The Hartree–Fock weight in HSeF, from energy moments

HSeF lies in the yz plane, with z pointing from Se to F and H on the +y side. It has Se–H = 1.48 Å, Se–F = 1.78 Å and ∠HSeF = 95°. Ĥ is the Coulomb Hamiltonian of 14 electrons (30 more are frozen) in 9 orbitals: 12a′² 13a′² 14a′² 5a″² 15a′² 16a′² 6a″² of Hartree–Fock (RHF) in cc-pVDZ, and the 2 virtual combinations closest to the STO-3G space. Its rounded integrals define a finite-basis problem, not the continuum one. Energies are in mEh, with totals counted from E(RHF) = −2499.794 Eh. The Fock levels are 12a′ −1560 (91% on F), 13a′ −932 (73% on Se), 14a′ −659 (75% on F), 5a″ −647 (93% on F), 15a′ −622 (73% on F), 16a′ −502 (59% on Se), 6a″ −371 (93% on Se), 17a′ 184 (73% on Se) and 18a′ 316. Percentages are uncertified weights of orbitals on atoms and, below, of vectors in excitations i → a of the RHF determinant (only the largest are listed).

ψ is the lowest of 302 ¹A′ states (in Cs), with energy E₀. Bound w = |⟨Φ|ψ⟩|², for the RHF determinant Φ, from its Lanczos coefficients a_k (diagonal) and b_k, which encode its energy moments, and a sharp floor under the second level. Bounds are rounded outwards. Widths are taken from the printed bounds; other table entries, intermediate steps and diagnostics use unrounded values.

As exceptions, (V/D)², the share of the variance and the share of the slack come from the printed numbers.

The second ¹A′ level (52% 16a′ → 17a′), rounded down, is β = 268. A verified Cholesky factorization of Ĥ − β plus a rank-one term proves that only ψ lies below it (this step needs the whole matrix, and is not timed below). So w is Φ's whole weight below 268. These are the heaviest excitations in ψ, each with the norm V and mean energy D of its part of ĤΦ, and the first-order weight (V/D)² (all uncertified):
excitation | coupling V | energy D | (V/D)² | weight in ψ
15a′² → 17a′² | 91 | 1075 | 0.0072 | 0.0071
16a′² → 18a′² | 86 | 1119 | 0.0059 | 0.0066
14a′ 15a′ → 17a′² | 57 | 1081 | 0.0028 | 0.0029
15a′ 16a′ → 17a′² | 45 | 801 | 0.0032 | 0.0026
14a′ 16a′ → 18a′² | 55 | 1439 | 0.0015 | 0.0022

Their V² make up 42% of the variance, b₁² = 238.18². With a₁ = 0, Cantelli's inequality gives w ≥ 268²/(268² + 238.18²) ≈ 0.558. Next, a₂ = 1466.06, so the Ritz values are 733.03 ∓ √(733.03² + 238.18²) = −37.72 and 1503.78. As E₀ is below the first, averaging (Ĥ − 1503.78)² in Φ gives w ≤ (238.18² + 1503.78²)/1541.50² ≈ 0.976 (Gauss). For the other side, the pivots of the Lanczos matrix minus β start from d₁ = −268, with d₂ = 1466.06 − 268 + 238.18²/268 = 1409.7. Closing the chain with a* = β + b₂²/d₂ = 268 + 682.63²/1409.7 = 598.6 makes β an eigenvalue, with the levels −68, 268 and 1864.6 (Gauss–Radau) and the lowest eigenvector (1, −0.2853, 0.2922). No spectrum with these moments has less weight below β (Chebyshev–Markov–Stieltjes), so w ≥ 1/(1 + 0.2853² + 0.2922²) ≈ 0.857.

Repeating this for 10 steps (0.8 ms to find a_k and b_k), the lowest levels also enclose E₀ (Lehmann, Ritz). The last column uses the uncertified w = 0.96072:
k | a_k | b_k | d_k | a* | E₀ ≥ | E₀ ≤ | w ≥ | w ≤ | width/(1 − w)
1 | 0 | 238 | −268 | 56 | −211.7 | 0 | 0.558 | 1 | 11
2 | 1466 | 683 | 1410 | 599 | −68.0 | −37.7 | 0.857 | 0.976 | 3.0
3 | 2344 | 877 | 1746 | 709 | −48.3 | −43.1 | 0.939 | 0.966 | 0.69
4 | 2677 | 1596 | 1968 | 1562 | −45.8 | −44.0 | 0.952 | 0.964 | 0.31
5 | 3705 | 1789 | 2143 | 1762 | −45.04 | −44.36 | 0.9571 | 0.9620 | 0.12
6 | 4410 | 1984 | 2648 | 1755 | −44.75 | −44.48 | 0.9592 | 0.9614 | 0.056
7 | 3468 | 1292 | 1713 | 1243 | −44.642 | −44.555 | 0.96012 | 0.96093 | 0.021
8 | 3508 | 1624 | 2266 | 1433 | −44.602 | −44.572 | 0.96049 | 0.96080 | 0.0079
9 | 3433 | 1590 | 2000 | 1532 | −44.590 | −44.578 | 0.96062 | 0.96075 | 0.0033
10 | 4249 | 1582 | 2716 | 1190 | −44.5839 | −44.5808 | 0.960689 | 0.960727 | 0.00097

At k = 3, 80% of the slack is in the lower bound, whose spectrum puts 0.034 at 268. The true second level has 3.9×10⁻⁸, and the heaviest excited levels have 0.0057 at 1027 (51% 16a′² → 18a′²), 0.0021 at 1149 (28% 14a′ 16a′ → 18a′²) and 0.0027 at 1234 (24% 12a′ → 17a′), uncertified. Lowering β to 112 or 18 would leave w ≥ 0.883 or 0.630. Knowing E₀ = −44.58 would give Eckart's w ≥ 268/312.58 ≈ 0.857, and Gordon's w ≤ 1/(1 + (44.58/238.18)²) ≈ 0.967, and then [0.945, 0.963] at k = 2, [0.9581, 0.9613] at k = 3 and [0.9597, 0.9610] at k = 4.

Varying Se–F, with new orbitals each time:
Se–F | b₁ | a₂ | b₂ | β | w ≥ (Cantelli) | w at k = 2 | w later | heaviest excitation
1.50 Å | 231 | 1845 | 864 | 414 | 0.762 | [0.924, 0.985] | [0.9730, 0.9750] at k = 5 | 0.51% 16a′² → 17a′²
1.78 Å | 238 | 1466 | 683 | 268 | 0.558 | [0.857, 0.976] | [0.9571, 0.9620] at k = 5 | 0.71% 15a′² → 17a′²
2.10 Å | 241 | 1191 | 645 | 112 | 0.177 | [0.588, 0.964] | [0.9232, 0.9259] at k = 8 | 1.7% 15a′ 16a′ → 17a′²
2.40 Å | 243 | 1050 | 659 | 15 | 0.003 | [0.157, 0.954] | [0.8615, 0.8644] at k = 10 | 8.6% 16a′² → 17a′²
2.80 Å | 245 | 948 | 682 | −64 | none | [0, 0.945] | [0.7369, 0.7405] at k = 13 | 17% 16a′² → 17a′²

So w falls at each step from 1.50 Å to 2.80 Å.